Exactly solvable pieces for the spin-1/2 Heisenberg model on the bilayer Cairo pentagonal lattice, J = (1, 1, −1/2, 1)

Spins 1/2 sit on the infinite bilayer Cairo pentagonal lattice. Its 2D cell has twelve sites (A1 to A4, B1 to B8), and B7(0,−1) is B7 shifted by (0,−1) cells. Each cell's 26 bonds form four symmetry classes:
class 1, J₁ = 1: A1–B1, A1–B2, A1–B3, A1–B7(0,−1), A2–B4, A2–B5(0,1), A2–B6, A2–B8(1,0), A3–B1(1,0), A3–B2, A3–B3(1,1), A3–B7, A4–B4, A4–B5(−1,0), A4–B6(0,−1), A4–B8 (in a layer, making separate nets)
class 2, J₂ = 1: B1–B7, B2–B3(1,0), B4–B5, B6–B8 (in a layer, making dimers)
class 3, J₃ = −1/2: A1–A4, A2–A3 (rungs, making dimers)
class 4, J₄ = 1: B1–B8, B2–B4, B3–B5(−1,0), B6–B7 (rungs, making dimers)
H = Σ J Sᵢ·Sⱼ counts each bond once, with ħ = 1. Bound the ground-state energy per site, e.

Decimal bounds are rounded outwards (lower ones down, upper ones up). Gaps and percentages come from the printed numbers.

Let cₖ be the mean of ⟨S·S⟩ over class k. The classes have 4/3, 1/3, 1/6 and 1/3 bonds per site, so e = (4/3)c₁ + (1/3)c₂ − (1/12)c₃ + (1/3)c₄. An operator inequality on a small piece, averaged over its symmetry copies, constrains c₁, c₂, c₃ and c₄ in any state. Minimizing e under such constraints gives a lower bound. A piece's sites are numbered as listed, and a sum of spins shares its letter with its quantum number.

Single bonds allow −3/4 ≤ c₁, c₂, c₃, c₄ ≤ 1/4, so e ≥ −73/48, with the optimum c = (−3/4, −3/4, 1/4, −3/4).

Stars.
(a) On the four-arm star {A1, B1, B2, B3, B7(0,−1)}, K = S₂+S₃+S₄+S₅ and T = S₁+K give S₁·K = (1/2)T(T+1) − (1/2)K(K+1) − 3/8, with minimum −3/2 at (K, T) = (2, 3/2) (next −1 at (1, 1/2), then 0 at (0, 1/2)). Its four bonds of class 1 give 4c₁ ≥ −3/2, which the last optimum's −3 violates.
(b) The four-arm star {B1, A1, B7, B8, A3(−1,0)} has the levels of (a). Its bonds 1–2, 1–5 (class 1), 1–3 (class 2) and 1–4 (class 4) give 2c₁ + c₂ + c₄ ≥ −3/2, which the last optimum's −3 violates.
By c₃ ≤ 1/4, (a) and (b), e = (1/12)(−c₃) + (1/6)(4c₁) + (1/3)(2c₁ + c₂ + c₄) ≥ −1/48 − 1/4 − 1/2 = −37/48, now at c = (−3/8, −1/4, 1/4, −1/2).

Complete multipartite pieces.
(c) On the square {B1, B6, B7, B8} (opposite corners first), K = S₁+S₂, L = S₃+S₄ and T = K+L give K·L = (1/2)T(T+1) − (1/2)L(L+1) − (1/2)K(K+1), with minimum −2 at (K, L, T) = (1, 1, 0) (next −1 at (1, 1, 1)). Its bonds 1–3, 2–4 (class 2) and 1–4, 2–3 (class 4) give 2c₂ + 2c₄ ≥ −2, which the last optimum's −3/2 satisfies.
They gain nothing, as c = (−3/8, −1/4, 1/4, −1/2) still satisfies both inequalities kept for these pieces. The other is 2c₁ + c₃ + c₄ ≥ −2, from equal weights on the square {A1, B4, A4, B2} (opposite corners first).

Trial states give upper bounds.
Point the spins in a plane, with A1 at 0°, A2 at 90°, A3 at 270°, A4 at 180°, B1 at 225°, B2 at 135°, B3 at 135°, B4 at 315°, B5 at 135°, B6 at 225°, B7 at 45°, B8 at 45°, and turn them by 180° and 180° per cell along the two axes. Then c₁ = (1/4)cos 135°, c₂ = (1/4)cos 180°, c₃ = (1/4)cos 180° and c₄ = (1/4)cos 180°, so e ≤ −0.3815.
Put A4, B1, B2, B3, B5 and B6 down and A1, A2, A3, B4, B7 and B8 up, reversing with each step along the first or second axis. Then 12 of 16, 4 of 4, 1 of 2 and 4 of 4 bonds are antiparallel, so c = (−1/8, −1/4, 0, −1/4) and e ≤ −1/3 < −0.3333.
On each antiparallel bond of class 1, 2 or 4, with i up and j down, now apply exp(−2iθ SˣᵢSʸⱼ), and write s = sin θ, u = cos θ. These gates commute, and a partner of spin S shortens a site's mean spin by u^(2S). Summing 2S over a site's partners gives m = 4 (A1, A4, B2, B3, B6, B8), 2 (A2, A3) and 3 (B1, B4, B5, B7). With g = uᵐ⁻¹, a gated bond's ⟨S·S⟩ is multiplied by gᵢgⱼ + s(gᵢ + gⱼ), and any other's by u^(2S) for each partner that its ends don't share:
  c₁ = −(1/16)u⁴ − (1/16)u⁶ − (1/16)su − (1/16)su² − (1/4)su³
  c₂ = −(1/8)u⁴ − (1/8)u⁶ − (1/4)su² − (1/4)su³
  c₃ = (1/8)u⁴ − (1/8)u⁸
  c₄ = −(1/4)u⁵ − (1/4)su² − (1/4)su³
At s = 0.35, c ≈ (−0.2020, −0.3294, 0.0221, −0.3290) and e ≤ −0.4906.
Or isolate the bonds {A1, B3}, {A2, B4}, {A3, B2} and {A4, B5(−1,0)} and the square {B1, B6, B7, B8}, repeated in every cell. Rotation-averaged ground states make all other bonds vanish. On {B1, B6, B7, B8}, the levels are those of (c). So e ≤ (−4 × 3/4 − 2)/12 = −5/12 < −0.4166.

Each row keeps the pieces above it, except in the last column. Gaps run from the exact fractions above to the −0.4906 of the gated state, relative to its magnitude.
pieces added | inequalities kept for these pieces (the strongest for each left side) | e ≥ | gap | e ≥ from these and single bonds
single bonds | 8 | −1.5209 | 210% | −1.5209
stars | 12 | −0.7709 | 57% | −0.7709
complete multipartite pieces | 2 | −0.7709 | 57% | −1.3542
The last column also rests on:
  for complete multipartite pieces, e = (4/3)c₁ + (1/12)(−c₃) + (1/6)(2c₂ + 2c₄) ≥ −1 − 1/48 − 1/3 = −65/48
Of the inequalities kept in all rows together, ten aren't printed above, as no bound in the table needs them.

So −0.7709 ≤ e ≤ −0.4906. The gated state leaves slack 0.2279 in c₃ ≤ 1/4, 0.6920 in (a) and 0.4376 in (b). Multiplied by 1/12, 1/6 and 1/3, that is 7%, 41% and 52% of the gap of 0.2803. With e ≤ −0.4906, single bonds and the lettered inequalities force −0.375 ≤ c₁ ≤ −0.102.

Varying J₄ alone also uses:
  2c₁ + c₂ ≥ −5/4, from equal weights on the three-arm star {B1, A1, B7, A3(−1,0)}
  2c₁ + c₄ ≥ −5/4, from equal weights on the three-arm star {B1, A1, B8, A3(−1,0)}
The bound is then a broken line:
J₄ | optimal c | e ≥
0 to 1 | (−3/8, −1/2, 1/4, −1/4) | −11/16 − (1/12)J₄
1 to 2 | (−3/8, −1/4, 1/4, −1/2) | −29/48 − (1/6)J₄